Local energies for the spin-1 XXZ model on a bow tie

The bonds ⟨ij⟩ are 1–2, 1–3, 2–3, 3–4, 3–5, 4–5. H = Σ J [Δ SᵢᶻSⱼᶻ − SᵢˣSⱼˣ − SᵢʸSⱼʸ], in the sector whose total Sᶻ is N below its maximum. Enclose the lowest eigenvalue E₀ for
  N = 5; J = 2; Δ = 3

Bounds are rounded outwards (lower ones down, upper ones up). Percentages come from the rounded numbers as printed.

Label each site by its number m of steps down from Sᶻ = 1, and write each coefficient as ψ times the root of the product of the binomial coefficients C(2, m). No off-diagonal element is positive, so by Perron–Frobenius some ground state is nonnegative and has every symmetry. Up to the site permutations (1 4 2 5) and (1 2), and flipping all spins, the amplitudes (with their weights) are ψ₁ on 22100 (4), ψ₂ on 22010 (16), ψ₃ on 21110 (64), ψ₄ on 21020 (32), ψ₅ on 21011 (64), ψ₆ on 20120 (8), ψ₇ on 20111 (32), ψ₈ on 11111 (32). The weight w counts the configurations that share an amplitude, times that product. H is symmetric for the squared norm Σ wψ², and ⟨H⟩ = Σ wψ(Hψ)/Σ wψ². On the amplitudes, H acts as
  (Hψ)₁ = 12ψ₁ − 8ψ₂
  (Hψ)₂ = −2ψ₁ − 2ψ₂ − 8ψ₃
  (Hψ)₃ = −2ψ₂ − 4ψ₃ − 2ψ₄ − 4ψ₅
  (Hψ)₄ = −4ψ₃ − 14ψ₄ − 4ψ₅ − 2ψ₆ − 4ψ₇
  (Hψ)₅ = −4ψ₃ − 2ψ₄ − 8ψ₅ − 2ψ₇ − 4ψ₈
  (Hψ)₆ = −8ψ₄ − 12ψ₆ − 8ψ₇
  (Hψ)₇ = −4ψ₄ − 4ψ₅ − 2ψ₆ − 6ψ₇ − 4ψ₈
  (Hψ)₈ = −8ψ₅ − 4ψ₇
The row sums are 4, −12, −12, −28, −20, −28, −20, −12, so E₀ ≥ −28 (Gershgorin).

For any positive ψ, the lowest level is a weighted average of the entry-by-entry ratios Hψ/ψ, as the overlap of ψ with that nonnegative ground state shows. So the least ratio is a lower bound (Barta), while ⟨H⟩ is an upper bound. ψ = (1, 1, 1, 4, 2, 6, 3, 2) gives Hψ = (4, −12, −22, −92, −42, −128, −62, −28), with ratios of about 4, −12, −22, −23, −21, −21.33, −20.67, −14. The least gives E₀ ≥ −23, and ⟨H⟩ = (16 − 192 − 1408 − 11776 − 5376 − 6144 − 5952 − 1792)/(4 + 16 + 64 + 512 + 256 + 288 + 288 + 128) = −8156/389 ≤ −20.9665.

ψ = (1, 2, 4, 15, 6, 20, 9, 4) gives Hψ = (−4, −38, −74, −326, −128, −432, −194, −84), with ratios of about −4, −19, −18.5, −21.73, −21.33, −21.6, −21.56, −21. The least gives E₀ ≥ −326/15 ≥ −21.7334, and ⟨H⟩ = (−16 − 1216 − 18944 − 156480 − 49152 − 69120 − 55872 − 10752)/(4 + 64 + 1024 + 7200 + 2304 + 3200 + 2592 + 512) ≤ −21.3936.

Hence −21.7334 ≤ E₀ ≤ −21.3936, a gap of 3.6% of the trial energy's depth below the best unsymmetrized configuration (at −12). Numerically (uncertified) E₀ ≈ −21.4387, so the lower bound has 87% of the slack.